Choosing operators to bound an ionization energy: 5 electrons in 5 orbitals of the radical [C]1=CO1 with its C1–C2 bond stretched to 1.50 Å

The radical C₂HO (SMILES [C]1=CO1, with its heavy atoms numbered from the left), with its C1–C2 bond stretched from 1.34 to 1.50 Å. Bond lengths in Å: C2–O 1.35; C1–O 1.47. We keep 5 electrons in 5 localized ROHF/6-31G* orbitals of the doublet, and freeze the other 16. Filled in the mean field: 1 = σ(C1–O), 2 = sp(C1). Half filled: 3 = π*(C2–O). Empty: 4 = π*(C1–C2), 5 = σ*(C1–O).

Let a_p and b_p remove an up and a down electron from orbital p, and E_pq = a_p†a_q + b_p†b_q. Then H = Σ h_pq E_pq + ½ Σ (pq|rs) (E_pq E_rs − δ_qr E_ps) is defined by these rounded integrals, with h_pq = h_qp and (pq|rs) = (qp|rs) = (rs|pq). Any others are set to zero. That can drop small repulsion integrals, apart from their mean field, which we add to h. With that and the rounding, this H is only a model of the active space. Energies are in millihartree.
h11 = −2591, h22 = −2228, h33 = −1739, h44 = −1921, h55 = −1948, h12 = −135, h15 = −50, h25 = −110, h34 = −220
(11|11) = 713, (11|22) = 373, (11|33) = 417, (11|44) = 403, (11|55) = 602, (22|22) = 651, (22|33) = 289, (22|44) = 517, (22|55) = 495, (33|33) = 459, (33|44) = 368, (33|55) = 383, (44|44) = 534, (44|55) = 485, (55|55) = 626
(12|12) = 16, (13|13) = 10, (14|14) = 11, (15|15) = 150, (23|23) = 8, (24|24) = 85, (25|25) = 60, (34|34) = 65, (35|35) = 9, (45|45) = 27
(11|12) = 18, (11|15) = −98, (11|25) = 70, (11|34) = 38, (22|12) = 5, (22|15) = 106, (22|25) = −31, (22|34) = 84, (33|12) = −2, (33|15) = −41, (33|25) = 20, (33|34) = −46, (44|12) = 12, (44|15) = 82, (44|25) = 8, (44|34) = 50, (55|12) = 17, (55|15) = 12, (55|25) = 39, (55|34) = 66
(12|15) = 18, (12|25) = 26, (12|34) = 3, (13|35) = −6, (14|23) = 3, (14|24) = 12, (14|35) = 4, (14|45) = 15, (15|25) = −9, (15|34) = 18, (23|24) = 25, (23|35) = 2, (23|45) = 5, (24|35) = 6, (24|45) = 20, (35|45) = 10

Let E₁ be the lowest energy of this finite-basis H for 5 electrons with total spin 1/2 (sector 1), and E₂ that for 4 electrons with total spin 0 (sector 2), in the same orbitals. To bound E₂ − E₁ we need both energies from both sides. ⟨H⟩ is linear in the moments γ_pq = ⟨E_pq⟩ and Γ(pq|rs) = ⟨E_pq E_rs⟩ − δ_qr γ_ps, the spin-free one- and two-electron reduced density matrices (RDMs). As H is real, we can take the state to be real, with γ_pq = γ_qp and Γ(pq|rs) = Γ(rs|pq) = Γ(qp|sr). Minimizing ⟨H⟩ over all values of the moments that meet a chosen set of necessary conditions is a semidefinite program, and gives a lower bound (the variational 2-RDM method, or bootstrap).

Our operators are the excitations E_pq, the triplet excitations M_pq = √6 b_p†a_q, the singlet pairs S_pq = b_q a_p + b_p a_q, the triplet pairs T_pq = √6 a_q a_p, the hole pairs S† and T†, and c_p = √2 a_p and c†. The square roots only clear fractions. Averaging a state over all directions of its spin leaves γ and Γ unchanged, so we always do so, for trial states too. Then γ and Γ determine the averages of our operators' products. Normal ordering gives
⟨E_pq†E_rs⟩ = δ_pr γ_qs + Γ(qp|rs)
⟨M_pq†M_rs⟩ = 3δ_pr γ_qs − Γ(qp|rs) − 2Γ(qs|rp)
⟨S_pq†S_rs⟩ = Γ(pr|qs) + Γ(ps|qr)
⟨T_pq†T_rs⟩ = Γ(pr|qs) − Γ(ps|qr)
For holes, add 2δ_pq w_rs + 2δ_rs w_pq − δ_ps w_rq − δ_rq w_ps to each Γ(pq|rs), where w = δ − γ.

The N-representability conditions that we impose are:
- Sum rules, two for the number of electrons and one for the total spin: in sector 1, Σ γ_pp = 5, Σ_r Γ(pq|rr) = 4γ_pq and Σ Γ(pq|qp) = −4, and in sector 2, Σ γ_pp = 4, Σ_r Γ(pq|rr) = 3γ_pq and Σ_r Γ(pr|rq) = 0.
- Box bounds: 0 ≤ γ_pp ≤ 2, 0 ≤ Γ(pp|qq) ≤ 4, and any other γ is within ±1 and Γ within ±2.
- ⟨A†A⟩ ≥ 0 for each single operator A above.
- The square O†O has ⟨O†O⟩ ≥ 0 for every real combination O of the operators in a chosen basis, so that their moment matrix ⟨A†B⟩ is positive semidefinite. It has a block for each type of operator, and the constant 1 counts as type E. Complete blocks give the P (S, T), Q (S†, T†) and G (E, M) conditions.

This H is small enough to diagonalize, so we do that first. To make a trial state for each sector, we take the main kets of its exact lowest state, and optimize and round their amplitudes. Each trial state, which we don't normalize, gives an upper bound. In its kets, pq creates the singlet pair a_p†b_q† + a_q†b_p†, pp creates a_p†b_p†, and a lone p creates a_p†.
ψ₁ = 100|11 22 3⟩ − 12|11 44 3⟩ − 10|22 55 3⟩ + 5|11 33 4⟩ − 4|11 55 3⟩ − 2|12 55 3⟩ − 2|22 35 1⟩ − |15 22 4⟩ + |44 55 3⟩
Its energy is U₁ ≈ −7188.660, and its correlation energy, counted from its first ket, is 30. The orbitals hold 1.98, 1.96, 1.00, 0.03 and 0.03 electrons.

ψ₂ = 200|11 22⟩ − 29|11 44⟩ − 17|22 55⟩ − 12|11 34⟩ + 10|11 25⟩ − 10|11 55⟩ − 6|15 22⟩ − 4|11 33⟩ − 4|12 55⟩ + 3|44 55⟩ − |12 34⟩ + |34 55⟩
Its energy is U₂ ≈ −6850.369, and its correlation energy, counted from its first ket, is 36. The orbitals hold 1.98, 1.93, 0.01, 0.05 and 0.03 electrons. We also solve each sector with complete blocks beforehand, and use those bounds and the exact energies to decide when to stop.

Each sector's gap is its U minus its lower bound, a gain is a rise of that bound, and the window on E₂ − E₁ is the sum of the two gaps. We use one basis for both sectors. We start from 47 operators, and add 7 by a quick search in sector 1 that, after each solve, takes the candidate with the highest estimated gain per operator. That gives this basis:
Complete blocks: c, c†
Block E: all but E12, E13, E31, E32, E41, E43, E52, E53 and E54
Block M: M11, M15, M22, M24, M33, M42, M44, M51, M55
Block S: S11, S15, S22, S24, S33, S44, S55
Block S†: S11†, S15†, S22†, S24†, S33†, S44†, S55†
Block T: T15, T24
Block T†: T15†, T24†
The bounds are then −7381.3 and −7031.3.

At each step we look for single operators or groups of up to three that would rule out either sector's minimizer, and shortlist them by cheap estimates that use the trial states. We try each candidate by solving both sectors again, and keep the one that narrows the window most per operator. Those that we show or work through are picked afterwards: the winner, the best for each sector alone, and a sample that favours the better ones. We give each with the lowest eigenvalue that its block would have at each sector's minimizer. It can gain only where that is negative. Choices are made before rounding, and ties or very near ties are broken arbitrarily. Gains, losses and computed bounds follow from the rounded gaps, so a very small gain or loss shows as zero. Moments, matrix entries, weights and other diagnostics are each rounded from unrounded values, so they can disagree in the last digits, or show as zero when small. Numbers are computed in floating point unless they are called proved. Proved bounds are rounded outwards, and their differences come from the printed numbers. By the minimizer we mean the optimal moments, taken near their analytic centre if they aren't unique.

The dual solution is a certificate: it writes ⟨H⟩ as the bound plus nonnegative terms, such as weighted squares. A term's slack is its value in ψ, so the slacks add up to the gap and show where the bound, or ψ, falls short. In a tight certificate, an operator's square can therefore have a large weight only if the operator nearly annihilates ψ. A certificate's split into squares isn't unique, so squares that we quote in different places can come from different splits.

Step 1. The gaps are 192.6 and 180.9. We try 21 candidates, and show 6.
The minimizer in sector 1 has Γ(23|45) = −2 (0.00 in ψ₁; coefficient 10 in ⟨H⟩, counting every term with this moment), Γ(22|44) = 1.51, Γ(24|42) = −0.89, Γ(25|43) = −0.16, Γ(33|55) = 0.10 and Γ(35|53) = −0.07. For O = S35 + 0.9 S24,
⟨O†O⟩ = [Γ(33|55) + Γ(35|53)] + 0.81[Γ(22|44) + Γ(24|42)] + 1.8[Γ(23|45) + Γ(25|43)] = 0.03 + 0.50 − 3.89 = −3.36, against 0.01 in ψ₁.
add | eigenvalue in sector 1 | in sector 2 | gain in sector 1 | in sector 2
E32 | −2.8 | −2.2 | 42.7 | 45.2
E53 | −3.2 | −2.9 | 63.5 | 69.4
S34 | −4.6 | −4.2 | 65.8 | 66.4
S35 | −1.9 | −2.1 | 19.6 | 20.7
S35† | −1.5 | −1.3 | 19.0 | 15.3
T23, T35 | −2.8 | −1.8 | 20.8 | 38.1
We keep E53, which moves an electron from π*(C2–O) to σ*(C1–O). Since E53 takes an electron from the nearly empty π*(C2–O), it nearly annihilates ψ₂, and its square averages to only 0.0077 there. The new certificate in sector 2 has E53 in the square of E23 − 0.78 E53 − 0.78 E45 + 0.36 E42 + …, with weight 16, and its cross terms with E53 supply all of the coefficient 20 of Γ(35|45) in ⟨H⟩.

Step 2. The gaps are 129.1 and 111.5. We try 25 candidates, and show 9.
The minimizer in sector 1 has Γ(14|23) = −2 (0.00 in ψ₁; coefficient 6 in ⟨H⟩), Γ(14|41) = −0.87 (−0.03 in ψ₁; coefficient 11 in ⟨H⟩), γ22 = 1.70, γ44 = 0.88 and Γ(23|32) = −0.09. For O = E14 + 0.7 E32,
⟨O†O⟩ = [γ44 + Γ(14|41)] + 0.49[γ22 + Γ(23|32)] + 1.4Γ(14|23) = 0.01 + 0.79 − 2.80 = −2.00, against 0.48 in ψ₁.
add | eigenvalue 1 | eigenvalue 2 | gain 1 | gain 2
E12 | −1.8 | −2.0 | 35.9 | 22.6
E32 | −2.2 | −2.1 | 35.0 | 38.6
E43 | −2.2 | −1.8 | 24.8 | 21.8
M12, M25, M34 | −5.2 | −4.7 | 47.1 | 34.4
M13 | −4.7 | −4.3 | 9.3 | 8.2
S34 | −2.0 | −1.0 | 26.1 | 24.7
S12†, S34† | −2.7 | −2.0 | 33.1 | 13.4
T14, T23, T35 | −1.6 | −2.2 | 13.0 | 24.3
T35 | −0.87 | −1.8 | 10.7 | 17.9
We keep E32, which moves an electron from sp(C1) to π*(C2–O). The new certificate in sector 2 has E32 in the square of E24 + 0.37 E45 + 0.33 E42 + 0.2 E32 + …, with weight 66, and its cross terms with E32 supply all of the coefficient 10 of Γ(23|45) in ⟨H⟩.

Step 3. The gaps are 94.1 and 72.9. We try 27 candidates, and show 6.
The minimizer in sector 1 has Γ(12|51) = −0.69 (0.00 in ψ₁; coefficient 36 in ⟨H⟩), γ11 = 1.93, γ55 = 0.08, Γ(11|11) = 1.91, Γ(11|25) = 0.01, Γ(22|55) = 0.05 and Γ(25|52) = 0.00. For O = M11 − M25,
⟨O†O⟩ = [3γ11 − 3Γ(11|11)] + [3γ55 − 2Γ(22|55) − Γ(25|52)] + 2[Γ(11|25) + 2Γ(12|51)] = 0.06 + 0.14 − 2.74 = −2.54, against 0.02 in ψ₁.
add | eigenvalue 1 | eigenvalue 2 | gain 1 | gain 2
E12 | −1.8 | −1.9 | 34.9 | 22.9
E43 | −2.4 | −1.9 | 41.7 | 32.1
M25 | −1.4 | −0.65 | 12.9 | 5.2
M34 | −3.9 | −1.8 | 15.6 | 9.1
S34 | −2.1 | −0.76 | 28.5 | 20.7
T14† | −0.040 | −0.41 | 0.1 | 5.1
We keep E43, which moves an electron from π*(C2–O) to π*(C1–C2).

Step 4. The gaps are 52.4 and 40.8. We try 21 candidates, and show 7.
The minimizer in sector 1 has Γ(24|45) = −0.20 (0.00 in ψ₁; coefficient 40 in ⟨H⟩), Γ(25|44) = −0.09 (0.00 in ψ₁; coefficient 16 in ⟨H⟩), Γ(22|44) = 0.13, Γ(24|42) = −0.09, Γ(44|55) = 0.06 and Γ(45|54) = −0.03. For O = S24 + S45,
⟨O†O⟩ = [Γ(22|44) + Γ(24|42)] + [Γ(44|55) + Γ(45|54)] + 2[Γ(24|45) + Γ(25|44)] = 0.04 + 0.03 − 0.58 = −0.51, against less than 0.001 in ψ₁.
add | eigenvalue 1 | eigenvalue 2 | gain 1 | gain 2
E12 | −0.60 | −0.49 | 18.6 | 14.5
E52 | −0.057 | −0.054 | 5.1 | 4.4
S45 | −0.26 | −0.011 | 2.8 | 0.0
S12† | −0.65 | −0.58 | 13.1 | 6.0
T35, T45 | −0.014 | −0.086 | 0.0 | 0.2
T12† | −0.59 | −0.30 | 9.6 | 2.2
T25† | −0.16 | −0.17 | 8.8 | 5.7
We keep E12, which moves an electron from sp(C1) to σ(C1–O). Since E12 puts an electron into the nearly full σ(C1–O), it nearly annihilates ψ₁, and its square averages to only 0.022 there. The new certificate in sector 1 has E12 in the square of E11 − 0.69 E12 − 0.26 E15 − 1.32 + …, with weight 93, and its cross terms with E12 supply 34 of the coefficient 36 of Γ(12|51) in ⟨H⟩.

Step 5. The gaps are 33.8 and 26.25. We try 24 candidates, and show 9.
Sector 1. Slack in each block or other part of the certificate, leaving out any that rounds to zero: single operators 0.8, E 27.1, M 1.1, S 2.4, S† 2.2, c† 0.2.
Sector 1. Terms with most slack, taking at most one from each block: the square of E45 + 0.64 E24 + 0.55 E14 + 0.33 E42 + … with weight 71 has 13.
The minimizer in sector 2 has Γ(24|45) = −0.20 (0.00 in ψ₂; coefficient 40 in ⟨H⟩), γ44 = 0.10, γ55 = 0.06, Γ(22|55) = 0.04, Γ(25|44) = −0.04, Γ(25|52) = −0.01 and Γ(44|44) = 0.06. For O = M25 − M44,
⟨O†O⟩ = [3γ55 − 2Γ(22|55) − Γ(25|52)] + [3γ44 − 3Γ(44|44)] + 2[2Γ(24|45) + Γ(25|44)] = 0.11 + 0.12 − 0.88 = −0.65, against 0.039 in ψ₂.
add | eigenvalue 1 | eigenvalue 2 | gain 1 | gain 2
E54 | −0.31 | −0.21 | 7.0 | 6.32
M14, M23 | −0.15 | −0.40 | 0.9 | 4.74
M14, M23, M54 | −0.29 | −0.51 | 3.6 | 6.98
M25 | −0.65 | −0.41 | 5.3 | 3.67
M32, M35, M54 | −0.38 | −0.24 | 3.1 | 4.12
S35 | −0.016 | −0.18 | 0.1 | 0.50
S45 | −0.33 | −0.22 | 4.3 | 4.00
T14† | −0.19 | −0.073 | 1.1 | 0.84
T25† | −0.12 | −0.055 | 1.4 | 0.87
We keep E54, which moves an electron from π*(C1–C2) to σ*(C1–O).

Step 6. The gaps are 26.82 and 19.93. We try 21 candidates, and show 7.
The minimizer in sector 1 has Γ(33|34) = 0.11 (0.01 in ψ₁; coefficient −92 in ⟨H⟩), Γ(33|33) = 0.06, Γ(33|44) = 0.03 and Γ(34|43) = −0.03. For O = S34 − 0.8 S33,
⟨O†O⟩ = [Γ(33|44) + Γ(34|43)] + 1.28Γ(33|33) − 3.2Γ(33|34) = 0.00 + 0.08 − 0.35 = −0.27, against 0.004 in ψ₁.
add | eigenvalue 1 | eigenvalue 2 | gain 1 | gain 2
E41 | −0.042 | −0.020 | 2.23 | 1.46
M12 | −0.40 | −0.25 | 4.10 | 3.63
M14, M23 | −0.27 | −0.38 | 2.13 | 3.32
M23 | 0 | −0.21 | 0.00 | 1.71
M32 | −0.0062 | −0.15 | 0.01 | 1.03
S34 | −0.29 | −0.23 | 6.13 | 3.00
T14† | −0.26 | −0.082 | 2.99 | 0.52
We keep S34, which takes a singlet pair from π*(C2–O) and π*(C1–C2).

Step 7. The gaps are 20.69 and 16.93. We try 24 candidates, and show 9.
The minimizer in sector 1 has Γ(12|22) = 0.14 (0.00 in ψ₁; coefficient 10 in ⟨H⟩), γ22 = 1.90 (1.96 in ψ₁), Γ(11|22) = 3.69, Γ(12|21) = −1.85 and Γ(22|22) = 1.90. For O = M22 + 0.8 M12,
⟨O†O⟩ = [3γ22 − 3Γ(22|22)] + 0.64[3γ22 − 2Γ(11|22) − Γ(12|21)] − 4.8Γ(12|22) = 0.00 + 0.11 − 0.67 = −0.56, against 0.023 in ψ₁.
add | eigenvalue 1 | eigenvalue 2 | gain 1 | gain 2
E41 | −0.035 | −0.022 | 1.87 | 1.53
E52 | −0.034 | −0.032 | 2.97 | 2.29
M12 | −0.37 | −0.20 | 4.40 | 3.72
M52 | −0.039 | −0.047 | 0.84 | 0.91
S25† | −0.11 | −0.043 | 1.83 | 0.65
T14, T23 | −0.015 | −0.067 | 0.00 | 0.98
T14, T23, T35 | −0.024 | −0.067 | 0.00 | 1.01
T23, T35, T45 | −0.020 | −0.064 | 0.06 | 1.05
T14† | −0.23 | −0.077 | 2.95 | 1.21
We keep M12, which moves an electron from sp(C1) to σ(C1–O) and flips its spin.

Step 8. The gaps are 16.29 and 13.21. We try 26 candidates, and show 9.
The minimizer in sector 2 has Γ(14|32) = 0.04 (0.00 in ψ₂; coefficient 6 in ⟨H⟩) and Γ(13|31) = −0.05 (−0.01 in ψ₂; coefficient 10 in ⟨H⟩). For A = S13† and B = S24†,
⟨A†A⟩ = 2 − γ11 − γ33 + Γ(11|33) + Γ(13|31) = 0.013
⟨A†B⟩ = Γ(12|34) + Γ(14|32) = 0.063, ⟨B†B⟩ = 2 − γ22 − γ44 + Γ(22|44) + Γ(24|42) = 0.06
So O = A − 0.7B has ⟨O†O⟩ = −0.046, against 0.025 in ψ₂.
add | eigenvalue 1 | eigenvalue 2 | gain 1 | gain 2
E13 | −0.10 | −0.11 | 0.27 | 2.31
E52 | −0.027 | −0.020 | 1.90 | 1.43
M14 | −0.23 | −0.16 | 1.86 | 1.90
M23 | 0 | −0.058 | 0.00 | 0.84
M52 | −0.030 | −0.026 | 0.61 | 0.70
S13† | −0.014 | −0.029 | 0.12 | 0.30
S25† | −0.051 | −0.0078 | 0.75 | 0.15
S34† | −0.073 | −0.046 | 1.01 | 1.39
T25, T34 | −0.022 | −0.031 | 0.12 | 0.35
We keep M14, which moves an electron from π*(C1–C2) to σ(C1–O) and flips its spin.

Step 9. The gaps are 14.43 and 11.31. We try 28 candidates, and show 8.
Sector 1. Slack by part: single operators 0.1, E 9.5, M 1.9, S 2.0, S† 0.9.
Sector 1. Terms with most slack: the square of E22 + 0.75 E15 + 0.6 E44 − 1.88 + … with weight 143 has 3.8; the square of S55 + 0.25 S34 + 0.15 S44 − 0.13 S15 + … with weight 86 has 1.8.
Sector 2. Slack by part: E 6.4, M 1.7, S 2.0, S† 1.2.
Sector 2. Terms with most slack: the square of E22 − 0.89 E25 + 0.82 E15 − 1.13 + … with weight 96 has 3.0; the square of S55 + 0.19 S44 + 0.16 S34 + 0.14 S22 + … with weight 99 has 1.8; the square of S22† + 0.8 S11† + 0.71 S15† + 0.16 S44† + … with weight 22 has 1.1.
The minimizer in sector 2 has Γ(11|34) = 0.10 (0.04 in ψ₂; coefficient 76 in ⟨H⟩) and Γ(13|41) = 0.008 (−0.019 in ψ₂; coefficient 0 in ⟨H⟩). For A = M11, B = M43, C = M34 and D = M21,
⟨A†A⟩ = 3γ11 − 3Γ(11|11) = 0.01
⟨A†B⟩ = −Γ(11|34) − 2Γ(13|41) = −0.12, ⟨B†B⟩ = 3γ33 − 2Γ(33|44) − Γ(34|43) = 0.09
⟨A†C⟩ = −Γ(11|34) − 2Γ(13|41) = −0.12, ⟨B†C⟩ = −3Γ(34|34) = −0.03, ⟨C†C⟩ = 3γ44 − 2Γ(33|44) − Γ(34|43) = 0.18
⟨A†D⟩ = −3Γ(11|12) = −0.10, ⟨B†D⟩ = −Γ(12|43) − 2Γ(13|42) = −0.03, ⟨C†D⟩ = −Γ(12|34) − 2Γ(14|32) = −0.04, ⟨D†D⟩ = 3γ11 − 2Γ(11|22) − Γ(12|21) = 0.33
So O = A + 0.6B + 0.5C + 0.3D has ⟨O†O⟩ = −0.25, against 0.036 in ψ₂.
add | eigenvalue 1 | eigenvalue 2 | gain 1 | gain 2
E52 | −0.024 | −0.021 | 1.83 | 1.40
M21, M34, M43 | −0.15 | −0.19 | 0.56 | 1.49
M25 | −0.12 | −0.067 | 1.79 | 0.47
M34 | −0.14 | −0.12 | 0.08 | 0.79
S25†, S34† | −0.12 | −0.057 | 2.88 | 1.96
S34† | −0.068 | −0.047 | 1.44 | 1.48
T23, T35, T45 | −0.026 | −0.057 | 0.19 | 0.97
T13†, T14† | −0.016 | −0.020 | 0.07 | 0.06
We keep E52, which moves an electron from sp(C1) to σ*(C1–O). To see why E25 and E52 go together, note that E25|11 55 3⟩ = E52|11 22 3⟩. These kets have amplitudes −4 and 100 in ψ₁, so they cancel in E25 + 0.04 E52. Its square averages to 0.0010 in ψ₁, against 0.0041 for E25 alone. The new certificate in sector 1 has E52 in the square of E25 − 0.73 E15 − 0.54 E22 + 0.09 E52 + …, with weight 80, and its cross terms with E52 supply −10 of the coefficient −18 of Γ(15|25) in ⟨H⟩.

Step 10. The gaps are 12.60 and 9.91. We try 25 candidates, and show 8.
The minimizer in sector 2 has Γ(22|22) = 1.82 (1.93 in ψ₂). For A = S22†, B = S34†, C = S44† and D = S55†,
⟨A†A⟩ = 4 − 4γ22 + 2Γ(22|22) = 0.144
⟨A†B⟩ = 2Γ(23|24) = −0.313, ⟨B†B⟩ = 2 − γ33 − γ44 + Γ(33|44) + Γ(34|43) = 1.91
⟨A†C⟩ = 2Γ(24|24) = −0.643, ⟨B†C⟩ = −2γ34 + 2Γ(34|44) = −0.05, ⟨C†C⟩ = 4 − 4γ44 + 2Γ(44|44) = 3.82
⟨A†D⟩ = 2Γ(25|25) = −0.27, ⟨B†D⟩ = 2Γ(35|45) = 0.03, ⟨C†D⟩ = 2Γ(45|45) = 0.04, ⟨D†D⟩ = 4 − 4γ55 + 2Γ(55|55) = 3.91
So O = A + 0.2B + 0.2C + 0.07D has ⟨O†O⟩ = −0.030, against 0.031 in ψ₂.
add | eigenvalue 1 | eigenvalue 2 | gain 1 | gain 2
E13 | −0.074 | −0.076 | 0.10 | 0.89
M23 | −0.014 | −0.056 | 0.11 | 0.66
M43 | −0.028 | −0.11 | 0.04 | 0.59
S25 | −0.012 | −0.037 | 0.10 | 0.13
S35, S45 | −0.046 | −0.062 | 0.91 | 0.85
S34† | −0.071 | −0.042 | 1.34 | 1.22
T23 | 0.0069 | −0.059 | 0.00 | 0.75
T13†, T14† | −0.014 | −0.030 | 0.04 | 0.11
We keep S34†, which puts a singlet pair into π*(C2–O) and π*(C1–C2).

Step 11. The gaps are 11.26 and 8.69. We try 27 candidates, and show 9.
The minimizer in sector 1 has Γ(25|44) = −0.033 (0.000 in ψ₁; coefficient 16 in ⟨H⟩) and Γ(44|55) = 0.05 (0.00 in ψ₁). For A = M24, B = M54 and C = M42,
⟨A†A⟩ = 3γ44 − 2Γ(22|44) − Γ(24|42) = 0.1594
⟨A†B⟩ = −Γ(24|45) − 2Γ(25|44) = 0.0729, ⟨B†B⟩ = 3γ44 − 2Γ(44|55) − Γ(45|54) = 0.099
⟨A†C⟩ = −3Γ(24|24) = 0.824, ⟨B†C⟩ = −3Γ(24|54) = 0.023, ⟨C†C⟩ = 3γ22 − 2Γ(22|44) − Γ(24|42) = 5.79
So O = A − 0.7B − 0.14C has ⟨O†O⟩ = −0.0069, against 0.055 in ψ₁.
add | eigenvalue 1 | eigenvalue 2 | gain 1 | gain 2
E13 | −0.067 | −0.083 | 0.05 | 1.22
M13 | −0.094 | −0.073 | 0.00 | 0.11
M25 | −0.087 | −0.071 | 1.69 | 0.87
M43 | −0.039 | −0.14 | 0.05 | 1.04
M52 | −0.012 | −0.020 | 0.23 | 0.58
M54 | −0.025 | −0.0077 | 0.54 | 0.14
S45 | −0.030 | −0.030 | 0.92 | 0.49
S13†, S23† | −0.042 | −0.0025 | 0.25 | 0.01
S23† | −0.0080 | 0 | 0.05 | 0.00
We keep M25, which moves an electron from σ*(C1–O) to sp(C1) and flips its spin. The new certificate in sector 1 has M25 in the square of M22 + 0.66 M11 + 0.66 M25 − 0.45 M44 + …, with weight 17, and its cross terms with M25 supply 10 of the coefficient 16 of Γ(25|44) in ⟨H⟩.

Step 12. The gaps are 9.57 and 7.82. We try 29 candidates, and show 11.
Sector 1. Slack by part: single operators 0.2, E 6.0, M 1.8, S 1.0, S† 0.6.
Sector 1. Terms with most slack: the square of E15 + 0.98 E22 + 0.79 E44 − 2.41 + … with weight 133 has 2.1; the square of S55 − 0.2 S15 + 0.19 S44 + 0.12 S11 + … with weight 79 has 0.9; the square of M55 − 0.87 M15 + 0.32 M11 + 0.14 M22 + … with weight 32 has 0.8.
Sector 2. Terms with most slack: the square of E22 + 0.85 E44 + 0.77 E15 − 1.28 + … with weight 108 has 1.8; the square of S55 + 0.22 S44 + 0.11 S11 + 0.11 S22 + … with weight 71 has 0.8; the square of S11† − 0.59 S15† + 0.39 S22† + 0.16 S55† + … with weight 61 has 0.6.
The minimizer in sector 2 has Γ(13|41) = 0.028 (−0.02 in ψ₂; coefficient 0 in ⟨H⟩), γ34 = 0.047 (0.019 in ψ₂; coefficient −440 in ⟨H⟩), γ33 = 0.04, γ44 = 0.07, Γ(13|31) = −0.03 and Γ(14|41) = −0.05. For O = E13 − 0.9 E14,
⟨O†O⟩ = [γ33 + Γ(13|31)] + 0.81[γ44 + Γ(14|41)] − 1.8[γ34 + Γ(13|41)] = 0.010 + 0.016 − 0.135 = −0.109, against less than 0.001 in ψ₂.
add | eigenvalue 1 | eigenvalue 2 | gain 1 | gain 2
E13 | −0.12 | −0.078 | 0.47 | 1.07
M13 | −0.11 | −0.070 | 0.00 | 0.09
M13, M23 | −0.17 | −0.070 | 0.21 | 0.44
M34 | −0.13 | −0.14 | 0.10 | 1.23
M41 | −0.0045 | −0.00055 | 0.07 | 0.01
M43 | −0.046 | −0.13 | 0.07 | 1.07
M53 | −0.031 | −0.0089 | 0.56 | 0.15
S12† | −0.026 | −0.021 | 0.73 | 0.06
S13†, S23†, S35† | −0.14 | −0.010 | 0.82 | 0.05
S23† | −0.016 | 0 | 0.11 | 0.00
T14† | −0.0085 | 0.0023 | 0.06 | 0.00
We keep E13, which moves an electron from π*(C2–O) to σ(C1–O). The new certificate in sector 2 has E13 in the square of E13 − 0.64 E14 + 0.18 E23 − 0.15 E53 + …, with weight 24, and its cross terms with E13 supply −7.5 of the coefficient −12 of Γ(13|35) in ⟨H⟩.

Step 13. The gaps are 9.10 and 6.75. We try 29 candidates, and show 6.
The minimizer in sector 1 has Γ(14|35) = −0.12 (0.01 in ψ₁; coefficient 8 in ⟨H⟩) and Γ(15|15) = −0.231 (−0.196 in ψ₁; coefficient 150 in ⟨H⟩). For A = M15, B = M34 and C = M51,
⟨A†A⟩ = 3γ55 − 2Γ(11|55) − Γ(15|51) = 0.10
⟨A†B⟩ = −2Γ(13|45) − Γ(15|43) = −0.037, ⟨B†B⟩ = 3γ44 − 2Γ(33|44) − Γ(34|43) = 0.06
⟨A†C⟩ = −3Γ(15|15) = 0.69, ⟨B†C⟩ = −2Γ(14|35) − Γ(15|34) = 0.32, ⟨C†C⟩ = 3γ11 − 2Γ(11|55) − Γ(15|51) = 5.87
So O = A + 0.9B − 0.2C has ⟨O†O⟩ = −0.074, against 0.10 in ψ₁.
add | eigenvalue 1 | eigenvalue 2 | gain 1 | gain 2
E31 | −0.013 | −0.0012 | 0.20 | 0.02
E31, E41 | −0.020 | −0.0018 | 0.54 | 0.08
M13 | −0.058 | −0.0093 | 0.49 | 0.04
M34 | −0.063 | −0.024 | 0.76 | 0.33
M52 | −0.0065 | −0.036 | 0.18 | 1.58
T35 | 0.012 | −0.011 | 0.00 | 0.11
We keep M52, which moves an electron from sp(C1) to σ*(C1–O) and flips its spin. Note that M55|11 25⟩ = M52|11 22⟩. These kets have amplitudes 10 and 200 in ψ₂, so they cancel in M55 − 0.05 M52. Its square averages to 0.0052 in ψ₂, against 0.019 for M55 alone. The new certificate in sector 2 has M52 in the square of M55 − 0.18 M22 − 0.15 M44 − 0.12 M15 − 0.07 M52 + …, with weight 70, and its cross terms with M52 supply −3.4 of the coefficient −18 of Γ(15|25) in ⟨H⟩.

Step 14. The gaps are 8.92 and 5.17. We try 29 candidates, and show 4.
The minimizer in sector 1 has Γ(14|35) = −0.12 (0.01 in ψ₁; coefficient 8 in ⟨H⟩) and Γ(15|15) = −0.23 (−0.20 in ψ₁; coefficient 150 in ⟨H⟩). For A = M15, B = M34 and C = M51,
⟨A†A⟩ = 3γ55 − 2Γ(11|55) − Γ(15|51) = 0.098
⟨A†B⟩ = −2Γ(13|45) − Γ(15|43) = −0.034, ⟨B†B⟩ = 3γ44 − 2Γ(33|44) − Γ(34|43) = 0.05
⟨A†C⟩ = −3Γ(15|15) = 0.70, ⟨B†C⟩ = −2Γ(14|35) − Γ(15|34) = 0.32, ⟨C†C⟩ = 3γ11 − 2Γ(11|55) − Γ(15|51) = 5.87
So O = A + 0.9B − 0.2C has ⟨O†O⟩ = −0.083, against 0.10 in ψ₁.
add | eigenvalue 1 | eigenvalue 2 | gain 1 | gain 2
M34 | −0.061 | −0.021 | 0.71 | 0.30
S13, S45 | −0.024 | −0.013 | 0.33 | 0.32
S12† | −0.023 | −0.0083 | 0.79 | 0.09
S13†, S23† | −0.040 | 0 | 0.39 | 0.00
We keep M34, which moves an electron from π*(C1–C2) to π*(C2–O) and flips its spin.

Step 15. The gaps are 8.21 and 4.87. We try 26 candidates, and show 6.
The minimizer in sector 2 has Γ(12|33) = 0.014 (0.001 in ψ₂; coefficient −4 in ⟨H⟩) and Γ(13|32) = −0.012 (−0.001 in ψ₂; coefficient 0 in ⟨H⟩). For A = T23, B = T13 and C = T35,
⟨A†A⟩ = Γ(22|33) − Γ(23|32) = 0
⟨A†B⟩ = Γ(12|33) − Γ(13|32) = 0.026, ⟨B†B⟩ = Γ(11|33) − Γ(13|31) = 0.04
⟨A†C⟩ = Γ(23|35) − Γ(25|33) = −0.013, ⟨B†C⟩ = Γ(13|35) − Γ(15|33) = −0.004, ⟨C†C⟩ = Γ(33|55) − Γ(35|53) = 0.02
So O = A − 0.4B + 0.3C has ⟨O†O⟩ = −0.019, against 0.0025 in ψ₂.
add | eigenvalue 1 | eigenvalue 2 | gain 1 | gain 2
E41 | −0.0044 | −0.00067 | 0.22 | 0.03
M53 | −0.025 | −0.0043 | 0.40 | 0.06
S45 | −0.0060 | −0.010 | 0.08 | 0.21
S12† | −0.033 | −0.0044 | 0.69 | 0.07
S25† | −0.0065 | −0.0061 | 0.11 | 0.12
T13, T23, T35 | 0.010 | −0.020 | 0.00 | 0.42
We keep S12†, which puts a singlet pair into σ(C1–O) and sp(C1).

Step 16. The gaps are 7.52 and 4.80. We try 27 candidates, and show 11.
Sector 2. Slack by part: E 2.89, M 0.56, S 0.91, S† 0.44.
Sector 2. Terms with most slack: the square of E22 + 0.85 E44 + 0.85 E15 − 1.39 + … with weight 104 has 1.6; the square of S55 − 0.15 S15 + 0.1 S44 + 0.1 S11 + … with weight 135 has 0.8; the square of M22 − 0.86 M15 + 0.77 M12 + 0.7 M44 + … with weight 30 has 0.37.
The minimizer in sector 1 has Γ(35|53) = −0.034 (−0.011 in ψ₁; coefficient 9 in ⟨H⟩), Γ(13|35) = 0.075 (0.02 in ψ₁; coefficient −12 in ⟨H⟩), γ11 = 1.97, γ15 = 0.021, γ55 = 0.035 and Γ(13|31) = −0.99. For O = E35 − 0.1 E31,
⟨O†O⟩ = [γ55 + Γ(35|53)] + 0.01[γ11 + Γ(13|31)] − 0.2[γ15 + Γ(13|35)] = 0.0010 + 0.0098 − 0.0192 = −0.0084, against 0.016 in ψ₁.
add | eigenvalue 1 | eigenvalue 2 | gain 1 | gain 2
E31 | −0.018 | −0.0020 | 0.33 | 0.10
M21 | −0.0085 | −0.011 | 0.22 | 0.12
M43 | −0.017 | −0.0028 | 0.25 | 0.02
S12 | −0.0077 | −0.0091 | 0.30 | 0.25
S23, S45 | −0.013 | −0.011 | 0.21 | 0.22
S25 | −0.0042 | −0.011 | 0.02 | 0.18
S45 | −0.0077 | −0.011 | 0.18 | 0.21
S13† | −0.0055 | 0 | 0.01 | 0.00
S13†, S23† | −0.028 | 0 | 0.16 | 0.00
T13 | 0.013 | −0.0059 | 0.00 | 0.12
T25† | −0.0083 | −0.0077 | 0.16 | 0.17
We keep S12, which takes a singlet pair from σ(C1–O) and sp(C1).

Step 17. The gaps are 7.22 and 4.55. We try 28 candidates, and show 7.
The minimizer in sector 2 has Γ(11|11) = 1.968 (1.981 in ψ₂) and Γ(15|15) = −0.202 (−0.168 in ψ₂; coefficient 150 in ⟨H⟩). For A = S11†, B = S25† and C = S55†,
⟨A†A⟩ = 4 − 4γ11 + 2Γ(11|11) = 0.0444
⟨A†B⟩ = 2Γ(12|15) = −0.003, ⟨B†B⟩ = 2 − γ22 − γ55 + Γ(22|55) + Γ(25|52) = 0.074
⟨A†C⟩ = 2Γ(15|15) = −0.404, ⟨B†C⟩ = −2γ25 + 2Γ(25|55) = −0.196, ⟨C†C⟩ = 4 − 4γ55 + 2Γ(55|55) = 3.91
So O = A + 0.3B + 0.12C has ⟨O†O⟩ = −0.0055, against 0.0065 in ψ₂.
add | eigenvalue 1 | eigenvalue 2 | gain 1 | gain 2
E31 | −0.016 | −0.0014 | 0.28 | 0.09
E41 | −0.0030 | −0.00031 | 0.06 | 0.02
M21 | −0.010 | −0.014 | 0.23 | 0.26
M23 | −0.0058 | −0.0027 | 0.01 | 0.01
S23 | 0 | −0.0016 | 0.00 | 0.03
S25† | −0.0029 | −0.0076 | 0.03 | 0.23
T12† | −0.0014 | −0.0010 | 0.02 | 0.02
We keep M21, which moves an electron from σ(C1–O) to sp(C1) and flips its spin.

Step 18. The gaps are 6.99 and 4.29. We try 28 candidates, and show 6.
Sector 1. Terms with most slack: the square of E15 + 0.93 E22 + 0.8 E44 − 1.96 + … with weight 157 has 1.8; the square of M15 − 0.74 M22 − 0.55 M12 − 0.4 M55 + … with weight 28 has 0.7.
The minimizer in sector 1 has Γ(12|34) = 0.014 (0.000 in ψ₁; coefficient 6 in ⟨H⟩) and Γ(11|33) = 1.969 (1.983 in ψ₁). For A = S13† and B = S24†,
⟨A†A⟩ = 2 − γ11 − γ33 + Γ(11|33) + Γ(13|31) = 0.004
⟨A†B⟩ = Γ(12|34) + Γ(14|32) = 0.016, ⟨B†B⟩ = 2 − γ22 − γ44 + Γ(22|44) + Γ(24|42) = 0.016
So O = A − 0.7B has ⟨O†O⟩ = −0.011, against 0.014 in ψ₁.
add | eigenvalue 1 | eigenvalue 2 | gain 1 | gain 2
E31 | −0.016 | −0.0018 | 0.25 | 0.09
M13, M53 | −0.022 | −0.0012 | 0.22 | 0.00
S13† | −0.0073 | 0 | 0.02 | 0.00
S13†, S23†, S35† | −0.033 | 0 | 0.27 | 0.00
T34 | 0.0092 | −0.0028 | 0.00 | 0.01
T25† | −0.0069 | −0.0068 | 0.20 | 0.28
We keep T25†, which puts a triplet pair into sp(C1) and σ*(C1–O). The new certificate in sector 2 has T25† in the square of T15† + 0.17 T25†, with weight 60, and its cross terms with T25† supply −62 of the coefficient −270 of γ12 in ⟨H⟩.

Step 19. The gaps are 6.79 and 4.01. We try 28 candidates, and show 9.
The minimizer in sector 2 has Γ(34|43) = 0.012 (0.007 in ψ₂; coefficient 65 in ⟨H⟩) and Γ(13|54) = 0.007 (0.000 in ψ₂; coefficient 0 in ⟨H⟩). For A = T34 and B = T15,
⟨A†A⟩ = Γ(33|44) − Γ(34|43) = 0
⟨A†B⟩ = Γ(13|54) − Γ(14|53) = 0.0077, ⟨B†B⟩ = Γ(11|55) − Γ(15|51) = 0.027
So O = A − 0.3B has ⟨O†O⟩ = −0.0022, against 0.0028 in ψ₂.
add | eigenvalue 1 | eigenvalue 2 | gain 1 | gain 2
E31 | −0.016 | −0.0023 | 0.24 | 0.10
M43 | −0.017 | −0.0039 | 0.26 | 0.05
S13, S23, S45 | −0.018 | −0.0068 | 0.26 | 0.11
S23 | 0 | −0.0017 | 0.00 | 0.01
S25 | −0.0039 | −0.012 | 0.02 | 0.17
S13†, S23†, S35† | −0.035 | 0 | 0.27 | 0.00
S23† | −0.0086 | 0 | 0.04 | 0.00
T14, T23 | 0.0058 | −0.0076 | 0.00 | 0.14
T34 | 0.0070 | −0.0020 | 0.00 | 0.00
We keep E31, which moves an electron from σ(C1–O) to π*(C2–O). The new certificate in sector 1 has E31 in the square of E24 + 0.77 E35 + 0.25 E23 − 0.1 E31 + …, with weight 19, and its cross terms with E31 supply −2.9 of the coefficient −12 of Γ(13|35) in ⟨H⟩.

Step 20. The gaps are 6.55 and 3.91. We try 27 candidates, and show 9.
The minimizer in sector 1 has Γ(14|35) = −0.08 (0.01 in ψ₁; coefficient 8 in ⟨H⟩) and Γ(15|15) = −0.219 (−0.196 in ψ₁; coefficient 150 in ⟨H⟩). For A = M15, B = M51 and C = M43,
⟨A†A⟩ = 3γ55 − 2Γ(11|55) − Γ(15|51) = 0.0866
⟨A†B⟩ = −3Γ(15|15) = 0.656, ⟨B†B⟩ = 3γ11 − 2Γ(11|55) − Γ(15|51) = 5.90
⟨A†C⟩ = −2Γ(14|35) − Γ(15|34) = 0.220, ⟨B†C⟩ = −2Γ(13|45) − Γ(15|43) = 0.01, ⟨C†C⟩ = 3γ33 − 2Γ(33|44) − Γ(34|43) = 2.97
So O = A − 0.11B − 0.07C has ⟨O†O⟩ = −0.0024, against 0.019 in ψ₁.
add | eigenvalue 1 | eigenvalue 2 | gain 1 | gain 2
E41 | −0.0032 | −0.00075 | 0.06 | 0.03
M35 | −0.0041 | 0 | 0.01 | 0.00
M43 | −0.019 | −0.0049 | 0.34 | 0.06
S13, S23, S45 | −0.020 | −0.0074 | 0.30 | 0.12
S13, S45 | −0.014 | −0.0071 | 0.21 | 0.09
S25 | −0.0036 | −0.013 | 0.02 | 0.20
T13 | 0.0072 | −0.00034 | 0.00 | 0.00
T14, T23 | 0.0023 | −0.0055 | 0.00 | 0.08
T12† | −0.0010 | −0.0016 | 0.04 | 0.05
We keep M43, which moves an electron from π*(C2–O) to π*(C1–C2) and flips its spin.

Step 21. The gaps are 6.21 and 3.85. We try 26 candidates, and show 8.
The minimizer in sector 2 has Γ(23|53) = −0.011 (−0.002 in ψ₂; coefficient 4 in ⟨H⟩) and Γ(13|53) = 0.005 (0.000 in ψ₂; coefficient −12 in ⟨H⟩). For A = S33, B = S25 and C = S15,
⟨A†A⟩ = 2Γ(33|33) = 0.012
⟨A†B⟩ = 2Γ(23|53) = −0.022, ⟨B†B⟩ = Γ(22|55) + Γ(25|52) = 0.024
⟨A†C⟩ = 2Γ(13|53) = 0.009, ⟨B†C⟩ = Γ(12|55) + Γ(15|52) = 0.001, ⟨C†C⟩ = Γ(11|55) + Γ(15|51) = 0.014
So O = A + 0.7B − 0.5C has ⟨O†O⟩ = −0.013, against 0.011 in ψ₂.
add | eigenvalue 1 | eigenvalue 2 | gain 1 | gain 2
M32 | 0 | −0.0019 | 0.00 | 0.01
S13, S23, S45 | −0.011 | −0.0095 | 0.10 | 0.10
S25 | −0.0033 | −0.012 | 0.02 | 0.17
S13†, S23† | −0.036 | 0 | 0.15 | 0.00
S13†, S23†, S35† | −0.040 | 0 | 0.23 | 0.00
T13, T23 | 0.0029 | −0.010 | 0.00 | 0.17
T34 | 0.0068 | −0.00063 | 0.00 | 0.01
T12† | −0.00084 | −0.0013 | 0.03 | 0.05
We keep S25, which takes a singlet pair from sp(C1) and σ*(C1–O).

With 21 operators added, the gaps are 6.19 and 3.68. We stop here, because little is left to gain in this way. Complete blocks would leave 5.63 and 2.797. This is what each of the earlier choices is now worth:
operators | loss in sector 1 if removed | in sector 2
E53 | 0.90 | 0.37
E32 | 0.29 | 0.48
E43 | 5.46 | 0.69
E12 | 0.55 | 0.56
E54 | 0.20 | 0.34
S34 | 4.07 | 2.04
M12 | 2.46 | 1.72
M14 | 0.00 | 0.00
E52 | 0.24 | 0.04
S34† | 1.99 | 0.86
M25 | 2.29 | 1.42
E13 | 0.28 | 0.06
M52 | 0.05 | 1.01
M34 | 0.16 | 0.40
S12† | 1.17 | 0.30
S12 | 0.37 | 0.46
M21 | 0.23 | 0.32
T25† | 0.27 | 0.31
E31 | 0.33 | 0.13
M43 | 0.34 | 0.03

The sum-of-squares certificate for the conditions that we chose, rounded to rational numbers and verified in exact arithmetic, proves E₁ ≥ −7194.86. These are some of its main squares:
weight | operator | slack
259 | E15 + 0.47 E22 + 0.39 E44 − 1.01 + … | 1.0
116 | S55 + 0.11 S11 + 0.07 S22 + 0.05 S34 + … | 0.4
111 | E55 + 0.84 E11 + 0.47 E22 − 2.63 + … | 0.6
91 | S22† + 0.36 S12† + 0.3 S15† + 0.14 S44† + … | 0.4
The sum E22 + E44 counts the electrons in sp(C1) and π*(C1–C2) together, and that number fluctuates much less than its parts: its variance is 0.010 in ψ₁, against 0.072 for E22 alone.

The sum-of-squares certificate for the conditions that we chose, rounded to rational numbers and verified in exact arithmetic, proves E₂ ≥ −6854.06. These are some of its main squares:
weight | operator | slack
171 | E15 + 0.67 E22 + 0.6 E44 − 1.34 + … | 1.00
167 | S55 + 0.11 S15 + 0.1 S11 + 0.07 S22 + … | 0.37
54 | S44 + 0.19 S25 + 0.15 S22 + 0.09 S33 + … | 0.06
48 | S22† + 0.32 S12† + 0.26 S15† + 0.26 S11† + … | 0.17
The sum E22 + E44 counts the electrons in sp(C1) and π*(C1–C2) together, and that number fluctuates much less than its parts: its variance is 0.023 in ψ₂, against 0.12 for E22 alone.

With the trial states, we have proved −7194.86 ≤ E₁ ≤ −7188.65 and −6854.06 ≤ E₂ ≤ −6850.36, and so 334.59 ≤ E₂ − E₁ ≤ 344.50. In particular, sector 1 is the lower. This holds for this rounded H, and is not a bound for the real molecule. Our earlier diagonalization gave E₂ − E₁ ≈ 338.64.